Bounds on the charge gap of an open chain of 11 sites in the Hubbard model

The 11 sites have one orbital each, and the 10 bonds are 1–2–…–11. The Hamiltonian is H = −t Σ hᵢⱼ + U Σ nᵢ↑nᵢ↓, where hᵢⱼ = Σσ (c†ᵢσ cⱼσ + h.c.) hops along a bond. Here t = 1 and U = 4, so energies are in units of t.

E(N) is the lowest energy of this finite lattice model with N electrons and any spin. We bound Δ = E(12) + E(10) − 2E(11).

Bounds are rounded outwards (lower ones down, upper ones up). Differences and percentages come from the printed numbers.

The one-electron levels are ±1.932, ±1.732, ±1.414, ±1, ±0.518 and 0, so 11 free electrons leave an open shell, with one in the orbital at 0. Site by site, the frontier orbital is (0.41, 0, −0.41, 0, 0.41, 0, −0.41, 0, 0.41, 0, −0.41) at 0. The graph is bipartite, so particle–hole symmetry gives E(12) = E(10) + 4.

energy | N = 10 | N = 11 | N = 12 | second difference
free electrons | −13.192 | −13.192 | −13.192 | 0.000
least interaction energy | 0 | 0 | 4 | 4
best determinant found (upper bounds) | −5.544 | −4.717 | −1.544 | 2.346
Lanczos vector (upper bounds) | −7.130 | −5.897 | −3.130 | 1.534

The Lanczos vectors have spins 0, 1/2 and 0. To prove Δ > 0, lower bounds on E(10) and E(12) must add up to more than 2×(−5.897) = −11.794. For each N we minimize ⟨H⟩ over moments for which ⟨A†B⟩ is a positive semidefinite matrix and ⟨A†(Σnᵢ − N)⟩ = 0, averaging over the symmetry (1↔11, 2↔10, 3↔9, 4↔8, 5↔7), and verify the dual solution in interval arithmetic. For N = 11 every multiplet has a member with total Sᶻ = ½, so that is fixed too. Rung 0 draws A and B from 1, cᵢσ, nᵢ, nᵢ↑nᵢ↓, cᵢ↑cᵢ↓ and the spins Sᵢ, and each later rung adds a family, all together with adjoints, spin-rotated images and i ↔ j.

rung | added | most moments | seconds | E(10) ≥ | E(11) ≥ | E(12) ≥ | Δ ≥ | Δ ≤
0 | – | 247 | 0.2 | −13.192 | −13.192 | −9.192 | −10.590 | 16.124
1 | nᵢ↓cᵢ↑ on the 11 sites | 332 | 0.3 | −8.270 | −6.766 | −4.270 | −0.746 | 3.272
2 | Sᶻᵢcⱼ↑ + S⁻ᵢcⱼ↓ on the 10 bonds | 612 | 0.7 | −7.720 | −6.302 | −3.720 | 0.354 | 2.344
3 | Sᶻᵢcₖ↑ + S⁻ᵢcₖ↓ on the 9 pairs i, k two bonds apart | 1008 | 1.6 | −7.544 | −6.154 | −3.544 | 0.706 | 2.048
4 | c†ⱼ↓cᵢ↑cᵢ↓ on the 10 bonds | 1560 | 6.7 | −7.514 | −6.146 | −3.514 | 0.766 | 2.032
5 | nᵢcⱼ↑ on the 10 bonds | 2246 | 17 | −7.361 | −6.068 | −3.361 | 1.072 | 1.876
6 | c†ᵢσ cⱼσ′ and cᵢσ cⱼσ′ on the 10 bonds | 2595 | 25 | −7.360 | −6.060 | −3.360 | 1.074 | 1.860

Rung 2 is the first to prove Δ > 0. By the last, 11 electrons are favoured over both 10 and 12 for every chemical potential between −5.897 + 7.360 = 1.463 and −3.360 + 5.897 = 2.537. Rung 3 shows that the determinants' 2.346 is too high. The last brackets on the three energies are 0.230, 0.163 and 0.230 wide, which makes that on Δ 0.786 wide, or 51% of the trial states' |Δ|.

Rung 6 gives these bounds when it is told less about the sector.

rung 6 with | E(10) ≥ | E(11) ≥ | E(12) ≥ | Δ ≥ | Δ ≤
no condition on Sᶻ | −7.360 | −6.090 | −3.360 | 1.074 | 1.920
only ⟨Σnᵢ⟩ = N | −7.360 | −6.091 | −3.360 | 1.074 | 1.922

These are some of the last rung's uncertified moments, with the symmetry-averaged trial states' in brackets.

moment | N = 10 | N = 11 | N = 12
⟨n₁⟩ | 0.946 (0.951) | 1.000 (1.000) | 1.054 (1.049)
⟨n₂⟩ | 0.939 (0.951) | 1.000 (1.000) | 1.061 (1.049)
⟨n₃⟩ | 0.892 (0.891) | 1.000 (1.000) | 1.108 (1.109)
⟨n₄⟩ | 0.899 (0.909) | 1.000 (1.000) | 1.101 (1.091)
⟨n₅⟩ | 0.876 (0.851) | 1.000 (1.000) | 1.124 (1.149)
⟨n₆⟩ | 0.896 (0.892) | 1.000 (1.000) | 1.104 (1.108)
Σ⟨nᵢ↑nᵢ↓⟩ | 0.814 (0.871) | 1.017 (1.028) | 1.814 (1.871)

Around other electron numbers, rung 6 gives:

N | E(N) ≥ | E(N) ≤ | Δ ≥ | trial Δ | Δ ≤
7 | −8.595 | −8.438 | – | – | –
8 | −8.586 | −8.414 | 0.131 | 0.484 | 0.828
9 | −8.102 | −7.906 | −0.134 | 0.268 | 0.660
10 | −7.360 | −7.130 | 0.098 | 0.457 | 0.917
11 | −6.060 | −5.897 | 1.074 | 1.534 | 1.860
12 | −3.360 | −3.130 | 0.098 | 0.457 | 0.917
13 | −0.102 | 0.094 | −0.134 | 0.268 | 0.660
14 | 3.414 | 3.586 | 0.131 | 0.484 | 0.828
15 | 7.405 | 7.562 | – | – | –